The second light-hole miniband of a GaAs/AlGaAs superlattice with seven layers in 46.5 nm

At zero in-plane momentum, a light hole's envelope u(z) has H = −(d/dz) p (d/dz) + V, with p = (38.1/m) meV nm² for a relative mass m. These model layers repeat without end:

layer | material | d (nm) | V (meV) | m
1 | Al0.2Ga0.8As | 1.5 | 100 | 0.11
2 | GaAs | 12 | 0 | 0.09
3 | Al0.1Ga0.9As | 3 | 50 | 0.1
4 | Al0.2Ga0.8As | 4 | 100 | 0.11
5 | GaAs | 12 | 0 | 0.09
6 | Al0.4Ga0.6As | 4 | 200 | 0.13
7 | GaAs | 10 | 0 | 0.09

Enclose miniband 2 for all Bloch vectors, in meV.

All bounds are rounded outwards (lower ones down, upper ones up). Widths, gaps and percentages come from the printed bounds.

A free (Neumann) cut lets u jump, so it can only lower the levels. A hard (Dirichlet) one forces u = 0, and can only raise them. Neither leaves any dependence on the Bloch vector. Cutting all seven interfaces leaves boxes with levels V + p(jπ/d)², from j = 0 if free and j = 1 if hard. Here p ≈ 346.4, 423.3, 381.0, 346.4, 423.3, 293.1, 423.3 and pπ²/d² ≈ 1519, 29.01, 417.8, 213.7, 29.01, 180.8, 41.78. Rounded outwards, the free levels start 0, 0, 0 and the hard ones 30, 30, 42.

Cutting through the middles of layers 1, 4 and 6 leaves three wells.

between layers | lowest free levels ≥ | lowest hard levels ≤
1 and 4 | 10.185, 44.091 | 16.677, 64.570
4 and 6 | 14.781, 57.805 | 17.579, 70.453
6 and 1 | 14.848 | 26.803

Sorted, these put miniband 2 in [14.781, 17.579] and miniband 3 above 14.848, which doesn't separate them.

Each level is certified by a count. A layer's solution with end values u and w gives ⟨H − E⟩ = a(u² + w²) − 2buw, where q = √(|E − V|/p), a = pq cot qd and b = pq/sin qd (hyperbolic if E < V). Adding these forms gives an exact Schur complement, a cyclic matrix in which neighbouring interfaces couple by −b (the last by +b if u is antiperiodic). So the levels below E number Σ ⌊qd/π⌋, over layers with E > V, plus that matrix's negative pivots (Wittrick–Williams).

By Floquet theory the bottom of miniband 2 is the second antiperiodic level. At E = 16.11, with p and q unrounded in the later columns:

layer | E − V | q | qd | a | b
1 | −83.89 | 0.4921 | 0.738 | 271.4052 | 211.1974
2 | 16.11 | 0.1951 | 2.341 | −80.0987 | 115.0465
3 | −33.89 | 0.2982 | 0.895 | 159.2090 | 111.5142
4 | −83.89 | 0.4921 | 1.969 | 177.2412 | 48.5591
5 | 16.11 | 0.1951 | 2.341 | −80.0987 | 115.0465
6 | −183.89 | 0.7921 | 3.168 | 232.9738 | 19.5670
7 | 16.11 | 0.1951 | 1.951 | −32.9823 | 88.9254

From the interface before layer 1, the diagonal is 238.4229, 191.3065, 79.1103, 336.4502, 97.1425, 152.8751, 199.9915 and the corner entry 88.9254. These rounded entries have pivots 238, 4.2, −3053, 341, 90.2, 6.2, 0.098, of the same signs as the exact ones, so the count is 0 + 1 = 1 and the bottom is above 16.11.

The top of miniband 2 is the second periodic level. At E = 16.195:

layer | E − V | q | qd | a | b
1 | −83.805 | 0.4919 | 0.738 | 271.3656 | 211.2162
2 | 16.195 | 0.1956 | 2.347 | −81.3068 | 116.0460
3 | −33.805 | 0.2979 | 0.894 | 159.1321 | 111.5496
4 | −83.805 | 0.4919 | 1.968 | 177.1651 | 48.5848
5 | 16.195 | 0.1956 | 2.347 | −81.3068 | 116.0460
6 | −183.805 | 0.7919 | 3.168 | 232.9211 | 19.5769
7 | 16.195 | 0.1956 | 1.956 | −33.5636 | 89.3443

From the interface before layer 1, the diagonal is 237.8020, 190.0588, 77.8253, 336.2972, 95.8583, 151.6143, 199.3575 and the corner entry −89.3443. These rounded entries have pivots 238, 2.5, −5405, 339, 88.9, 0.11, −49.0, of the same signs as the exact ones, so the count is 0 + 2 = 2 and the top is below 16.195.

Bisecting on the same count gives the levels for each choice of cut:

cut at | bottom ≥ | top ≤ | excess over the last row's width | time
every interface | 0 | 30 | 3.5×10⁴% | –
every barrier | 14.781 | 17.579 | 3207% | 0.4 s
middle of layer 1 only | 15.05 | 16.83 | 2004% | 0.1 s on average
middle of layer 2 only | 12.68 | 19.11 | 7500% | –
middle of layer 3 only | 16.077 | 16.216 | 64% | –
middle of layer 4 only | 15.01 | 17.26 | 2560% | –
middle of layer 5 only | 15.10 | 21.92 | 7961% | –
middle of layer 6 only | 15.892 | 16.436 | 543% | –
middle of layer 7 only | 16.1099 | 16.2059 | 13% | –
no cut | 16.1100 | 16.1946 | – | 80 ms

The free cut in layer 4 loses about 1.1 at the bottom. Adding γu² just after it and subtracting γu² just before it changes nothing in the uncut crystal, but makes the bound 15.7543 at γ = 79, 16.1085 at γ = 160 and 11.9728 at γ = 320 meV nm. These γ are chosen from the uncut crystal's edge state, as about half, once and twice its p(du/dz)/u ≈ 159 there.

With no cut, the bottom is also at most 16.1101 and the top at least 16.1945, so the width lies in [0.0844, 0.0846]. Miniband 1 ends in [11.6554, 11.6555], so the gap below lies in [4.4545, 4.4547]. Miniband 3 starts in [21.9113, 21.9114], so the gap above lies in [5.7167, 5.7169].